BH⁵⁺ at a bond length of 1: bounding the mean inverse distance from the nucleus of charge 5 from both sides by a moment bootstrap

An electron moves around two fixed nuclei on the z axis: A, of charge 5, at z = −0.5, and B, of charge 1, at z = 0.5. The boron nucleus is A, not B. The electron's distances are a from A and b from B. E is the ground-state energy. In atomic units, without the constant Coulomb energy between A and B,
  H = −∇²/2 + V, with V = −5/a − 1/b.
Take it as known from a trial state that E ≤ −13.504. The trial state's other means are not bounds, however. The task is to bound the mean inverse distance from the nucleus of charge 5 in the exact state, without a basis set.

The configurations are |a − b| ≤ 1 ≤ a + b. Let c = (a² + b² − 1)/(2ab), the cosine of the angle between the directions to A and B. The lowest state is unique and has no nodes, so it is a function of a and b. With Δ = ∇²,
  |∇a|² = 1, |∇b|² = 1, ∇a·∇b = c, Δa = 2/a, Δb = 2/b.
The quantity to bound is the mean of O = 1/a. In the trial state, which comes from a large variational calculation, this mean is about 4.997 (computed).

Let ψ be the lowest state, ⟨X⟩ the mean of X with weight |ψ|², and g = ∇ ln ψ. For any function f, ⟨f(H − E)⟩ = 0, which after integrating by parts reads
  ⟨f|g|²/2 + f(V − E) − Δf/4⟩ = 0.
For any vector field Y, integrating by parts gives
  ⟨Y·g + div Y/2⟩ = 0,
where div(h∇v) = ∇h·∇v + hΔv. Here Y and ∇f must stay bounded near the charges, have no jumps, and grow at most like a power, so that no boundary term is left. The bootstrap keeps a few of these identities, forgets that they come from a wave function, and allows any probability distribution of the configuration and of g that satisfies them. The bound is the most extreme mean of any allowed distribution. An identity that this distribution already satisfies can't improve it alone. One that it violates may not either, if other distributions tie with it. To prove a bound, add the identities with multipliers, so that f and Y become sums. Completing the square in g gives
  ⟨f(V − E) − Δf/4 + div Y/2 − |Y|²/(2f)⟩ ≤ 0, provided that f ≥ 0.
As f ≥ 0, this stays true with E raised to −13.504. Call the function in these brackets U. Then if O + U ≥ C everywhere, ⟨O⟩ ≥ C, and if O − U ≤ C everywhere, ⟨O⟩ ≤ C. “Proved” means that this was verified rigorously for all configurations by Bernstein subdivision. Proved bounds are rounded outwards. Limits are for ε → 0⁺, and a vanishing probability can still add to a mean that is large there. The distributions are rounded, so they meet even the kept identities only to within about 3% of their terms.

Each round scans a list of 26 simple identities for single additions, taking each f with its matching Y. It also looks for groups, by adding all the identities up to some degree and, if they gain, dropping the least useful in turn. It sets aside additions that gain too little, are numerically doubtful, or would bring more than 6 new identities or 14 in all. Of the rest it keeps the one with the largest estimate of ln(old gap/new gap)/(n + 1), even if another has a better bound. Here n is the number of identities added, and the gap is to the trial state's mean of O. Any other additions shown are picked afterwards, and only if their bounds are worse and don't nearly tie. The tests on the distributions also come afterwards, and play no part in the choice.

First the lower bound. Start with (1), (2) and (3):
  (1) f = 1: ⟨|g|²⟩/2 − 5⟨1/a⟩ − ⟨1/b⟩ − E = 0.
  (2) Y = ∇a: ⟨∇a·g⟩ + ⟨1/a⟩ = 0.
  (3) Y = ∇b: ⟨∇b·g⟩ + ⟨1/b⟩ = 0.
With f = 0.3 and Y = 0.5∇a + 0.3∇b, ⟨O⟩ ≥ 2.98 is proved.

Round 1. Some of the candidate identities:
  (4) f = a²: ⟨a²|g|²⟩/2 − 3/2 − ⟨a²/b⟩ − 5⟨a⟩ − E⟨a²⟩ = 0.
  (5) Y = a²∇b: ⟨a²∇b·g⟩ + ⟨a²/b⟩ + ⟨ac⟩ = 0.
  (6) Y = a²∇a: ⟨a²∇a·g⟩ + 2⟨a⟩ = 0.
  (7) f = ab: ⟨ab|g|²⟩/2 − ⟨a/b⟩/2 − ⟨b/a⟩/2 − ⟨a⟩ − 5⟨b⟩ − ⟨c⟩/2 − E⟨ab⟩ = 0.
  (8) Y = ab∇a: ⟨ab∇a·g⟩ + 3⟨b⟩/2 + ⟨ac⟩/2 = 0.
  (9) Y = ab∇b: ⟨ab∇b·g⟩ + 3⟨a⟩/2 + ⟨bc⟩/2 = 0.
  (10) f = b: ⟨b|g|²⟩/2 − ⟨1/b⟩/2 − 1 − 5⟨b/a⟩ − E⟨b⟩ = 0.
  (11) Y = b∇a: ⟨b∇a·g⟩ + ⟨b/a⟩ + ⟨c⟩/2 = 0.
  (12) Y = b∇b: ⟨b∇b·g⟩ + 3/2 = 0.
  (13) f = b²: ⟨b²|g|²⟩/2 − 3/2 − 5⟨b²/a⟩ − ⟨b⟩ − E⟨b²⟩ = 0.
  (14) Y = b²∇a: ⟨b²∇a·g⟩ + ⟨b²/a⟩ + ⟨bc⟩ = 0.
  (15) Y = b²∇b: ⟨b²∇b·g⟩ + 2⟨b⟩ = 0.
Adding identities to those kept so far would give (computed):
  (7), (8) and (9): no gain (meaning under about 1% of what is left to gain)
  (10), (11) and (12): ⟨O⟩ ≥ 4.22
  (4), (5) and (6): ⟨O⟩ ≥ 4.39
  (13), (14) and (15): ⟨O⟩ ≥ 3.70
Keep (4), (5) and (6). Leaving one of them out would give, for example (computed):
  (4) and (5) alone: ⟨O⟩ ≥ 4.26
  (4) and (6) alone: no gain
With f = 1.64 + 0.04a² and Y = (7.2 − 1.5a²)∇a + (0.083 + 1.6a²)∇b, ⟨O⟩ ≥ 4.35 is proved.

Round 2. Some of the candidate identities:
  (16) Y = a∇a: ⟨a∇a·g⟩ + 3/2 = 0.
  (17) Y = a∇b: ⟨a∇b·g⟩ + ⟨a/b⟩ + ⟨c⟩/2 = 0.
  (18) f = a: ⟨a|g|²⟩/2 − ⟨1/a⟩/2 − 5 − ⟨a/b⟩ − E⟨a⟩ = 0.
Adding identities to those kept so far would give (computed):
  (17): ⟨O⟩ ≥ 4.40
  (10), (16) and (18): ⟨O⟩ ≥ 4.77
  (16), (17) and (18): ⟨O⟩ ≥ 4.69
  (12): ⟨O⟩ ≥ 4.42
Keep (10), (16) and (18). Leaving one of them out would give, for example (computed):
  (10) and (16) alone: ⟨O⟩ ≥ 4.55
  (10) and (18) alone: ⟨O⟩ ≥ 4.52
With f = −0.0561 + 1.82a + 0.06b + 0.004a² and Y = (−0.07 + 9.4a − 1.82a²)∇a + (0.014 + 1.8a²)∇b, ⟨O⟩ ≥ 4.76 is proved.

Round 3. Some of the candidate identities:
  (19) f = a²b: ⟨a²b|g|²⟩/2 − ⟨a²/b⟩/2 − 3⟨b⟩/2 − ⟨a²⟩ − 5⟨ab⟩ − ⟨ac⟩ − E⟨a²b⟩ = 0.
  (20) Y = a²b∇a: ⟨a²b∇a·g⟩ + 2⟨ab⟩ + ⟨a²c⟩/2 = 0.
  (21) Y = a²b∇b: ⟨a²b∇b·g⟩ + 3⟨a²⟩/2 + ⟨abc⟩ = 0.
Adding identities to those kept so far would give (computed):
  (19), (20) and (21): ⟨O⟩ ≥ 4.945
  (9): ⟨O⟩ ≥ 4.782
  (17): no gain
Keep (19), (20) and (21). Leaving one of them out would give, for example (computed):
  (19) and (20) alone: ⟨O⟩ ≥ 4.858
  (19) and (21) alone: ⟨O⟩ ≥ 4.797
With f = 0.0596 + 2.14a − 0.046b − 0.739a² + 0.35a²b and Y = (0.14 + 10.3a − 5.17a² + 3a²b)∇a + (0.016 + 1.6a² − 1.2a²b)∇b, ⟨O⟩ ≥ 4.943 is proved.
The allowed distribution with the smallest ⟨O⟩ is about this one (computed), which no wave function has:
  probability 0.367 at a = 0.236, b = 1.236 (on the axis, on the side of A), with g = −5.07∇a − 0.046∇b
  probability 0.36 at a = 0.404, b = 0.999 (on the side of A), with g = −4.84∇a − 0.1∇b
  probability 0.2 at a = 0.265, b = 0.735 (between A and B, on the side of A), with g = −4.76∇a − 0.12∇b
  probability 0.061 at a = 0.035, b = 0.965 (between A and B, on the side of A), with g = −5.55∇a − 0.18∇b
  probability 0.008 at a = 1.68, b = 1.52 (on the side of B), with g = −5.24∇a + 0.21∇b
  probability 0.004 at a = 1.6, b = 0.6 (on the axis, on the side of B), with g = −3.8∇a − 1.1∇b
  probability 0.033ε at a = 1 + ε, b = ε (at B), with g = −3.61∇a − 1.11∇b

Round 4. Some of the candidate identities, tested on this distribution with E = −13.504:
  (14) as above.
    Here the left side is −5.52 + 5.31 + 0.33 ≈ 0.12.
  (11) as above.
    Here the left side is −5.14 + 5.06 + 0.09 ≈ 0.01.
  (22) Y = ab²∇a: ⟨ab²∇a·g⟩ + 3⟨b²⟩/2 + ⟨abc⟩ = 0.
    Here the left side is −1.69 + 1.66 + 0.12 ≈ 0.09.
  (12) as above.
    Here the left side is −1.77 + 1.50 ≈ −0.27.
Adding identities to those kept so far would give (computed):
  (14): ⟨O⟩ ≥ 4.955
  (11): no gain
  (22): ⟨O⟩ ≥ 4.970
  (12): no gain
Keep (22). With f = 0.7466 + 2.27a − 0.08b − 1.491a² + 0.84a²b and Y = (3.47 + 10a − 8.57a² + 5.2a²b + 0.6ab²)∇a + (0.067 + 1.9a² − 1.6a²b)∇b, ⟨O⟩ ≥ 4.969 is proved.

Now the upper bound. Start with (1), (2) and (3).
With f = 0.3 and Y = 2.5∇a + 0.3∇b, ⟨O⟩ ≤ 9.1 is proved.
The allowed distribution with the largest ⟨O⟩ is about this one (computed), which no wave function has:
  probability 1 at a = 0.5, b = 1.5 (on the axis, on the side of A), with g = −8.33∇a − ∇b
  probability 8.3ε at a = 1 + ε, b = ε (at B), with g = −8.33∇a − ∇b
  probability 7ε at a = ε, b = 1 + ε (at A), with g = −8.33∇a − ∇b

Round 1. Some of the candidate identities, tested on this distribution with E = −13.504:
  (4) as above.
    Here the left side is 10.9 − 1.5 − 8.5 − 2.5 + 3.4 ≈ 1.8.
  (6) as above.
    Here the left side is −2.33 + 1.00 ≈ −1.33.
  (5) as above.
    Here the left side is −2.33 + 8.47 + 0.50 ≈ 6.64.
  (10) as above.
    Here the left side is 65.3 − 4.5 − 1.0 − 50.0 + 20.3 ≈ 30.1.
  (11) as above.
    Here the left side is −14.0 + 10.0 + 0.5 ≈ −3.5.
  (16) as above.
    Here the left side is −4.67 + 1.50 ≈ −3.17.
  (18) as above.
    Here the left side is 21.8 − 4.5 − 5.0 − 8.6 + 6.8 ≈ 10.5.
  (17) as above.
    Here the left side is −4.67 + 8.63 + 0.50 ≈ 4.46.
  (7) as above.
    Here the left side is 32.6 − 4.3 − 5.0 − 0.5 − 7.5 − 0.5 + 10.1 ≈ 24.9.
  (8) as above.
    Here the left side is −7.00 + 2.25 + 0.25 ≈ −4.50.
  (9) as above.
    Here the left side is −7.00 + 0.75 + 0.75 ≈ −5.50.
Adding identities to those kept so far would give (computed):
  (4), (5) and (6): ⟨O⟩ ≤ 5.6
  (16), (17) and (18): ⟨O⟩ ≤ 6.2
  (10), (11), (16) and (18): ⟨O⟩ ≤ 5.3
  (7), (8) and (9): no gain
Keep (10), (11), (16) and (18). Leaving one of them out would give, for example (computed):
  (10), (11) and (16) alone: ⟨O⟩ ≤ 5.8
  (10), (11) and (18) alone: ⟨O⟩ ≤ 5.9
With f = 0.957 − 0.916a + 0.936b and Y = (5.05 − 4.9a + 5b)∇a + 0.535∇b, ⟨O⟩ ≤ 5.3 is proved.
The allowed distribution with the largest ⟨O⟩ is about this one (computed), which no wave function has:
  probability 0.492 at a = 0.179, b = 1.11 (on the side of A), with g = −5.31∇a − 0.29∇b
  probability 0.43 at a = 0.178, b = 1.057 (on the side of A), with g = −5.31∇a − 0.3∇b
  probability 0.059 at a = 0.975, b = 0.025 (between A and B, on the side of B), with g = −4.55∇a − 6.13∇b
  probability 0.019 at a = 1.2, b = 0.2 (on the axis, on the side of B), with g = −3.78∇a − 11.9∇b
  probability 0.062ε at a = 1/ε, b = 1/ε + 1 (far away, on the axis, on the side of A), with g = −5∇a

Round 2. Some of the candidate identities, tested on this distribution with E = −13.504:
  (4) as above.
    Here the left side tends to +∞.
  (6) as above.
    Here the left side tends to −∞.
  (5) as above.
    Here the left side tends to −∞.
  (17) as above.
    Here the left side is −1.28 + 2.57 + 0.23 ≈ 1.52.
Adding identities to those kept so far would give (computed):
  (4), (5) and (6): ⟨O⟩ ≤ 5.086
  (17): ⟨O⟩ ≤ 5.245
Keep (4), (5) and (6). Leaving one of them out would give, for example (computed):
  (4) and (5) alone: ⟨O⟩ ≤ 5.154
With f = 1.6002 − 2.36a + 0.253b + 0.86a² and Y = (7.69 − 11a + 1.4b + 4a²)∇a + (0.198 + 0.03a²)∇b, ⟨O⟩ ≤ 5.09 is proved.

Round 3. Adding identities to those kept so far would give (computed):
  (9): ⟨O⟩ ≤ 5.044
  (8): ⟨O⟩ ≤ 5.085
  (17): ⟨O⟩ ≤ 5.060
  (14): ⟨O⟩ ≤ 5.084
  (12): ⟨O⟩ ≤ 5.049
Keep (9). With f = 1.84185 − 2.56a + 0.23b + 0.88a² and Y = (8.34 − 12a + 1.74b + 4.4a²)∇a + (0.2782 − 0.4ab)∇b, ⟨O⟩ ≤ 5.047 is proved.
The allowed distribution with the largest ⟨O⟩ is about this one (computed), which no wave function has:
  probability 0.517 at a = 0.38, b = 1.19 (on the side of A), with g = −5.11∇a − 0.077∇b
  probability 0.31 at a = 0.235, b = 0.765 (between A and B, on the side of A), with g = −4.84∇a − 0.14∇b
  probability 0.17 at a = 0.07, b = 1.07 (on the axis, on the side of A), with g = −4.9∇a − 0.13∇b
  probability 0.003 at a = 1.4, b = 0.4 (on the axis, on the side of B), with g = −11.5∇a − 0.73∇b
  probability 0.086ε at a = 1 + ε, b = ε (at B), with g = −4.57∇a − 1.72∇b

Round 4. Some of the candidate identities, tested on this distribution with E = −13.504:
  (12) as above.
    Here the left side is −1.81 + 1.50 ≈ −0.31.
  (7) as above.
    Here the left side is 4.01 − 0.18 − 2.61 − 0.29 − 5.18 − 0.09 + 4.10 ≈ −0.24.
  (8) as above.
    Here the left side is −1.55 + 1.55 + 0.03 ≈ 0.03.
  (17) as above.
    Here the left side is −0.406 + 0.368 + 0.092 ≈ 0.054.
Adding identities to those kept so far would give (computed):
  (12): ⟨O⟩ ≤ 5.042
  (7) and (8): ⟨O⟩ ≤ 5.041
  (12) and (17): ⟨O⟩ ≤ 5.035
  (17): ⟨O⟩ ≤ 5.038
  (8): no gain
Keep (12) and (17). With f = 2.2679 − 2.431a + 0.385b + 0.57a² and Y = (11.15 − 11.6a + 1.9b + 2.5a²)∇a + (0.27 + 0.4a − 0.03b − 0.07a² − 0.03ab)∇b, ⟨O⟩ ≤ 5.038 is proved.

Together, 4.969 ≤ ⟨O⟩ ≤ 5.038.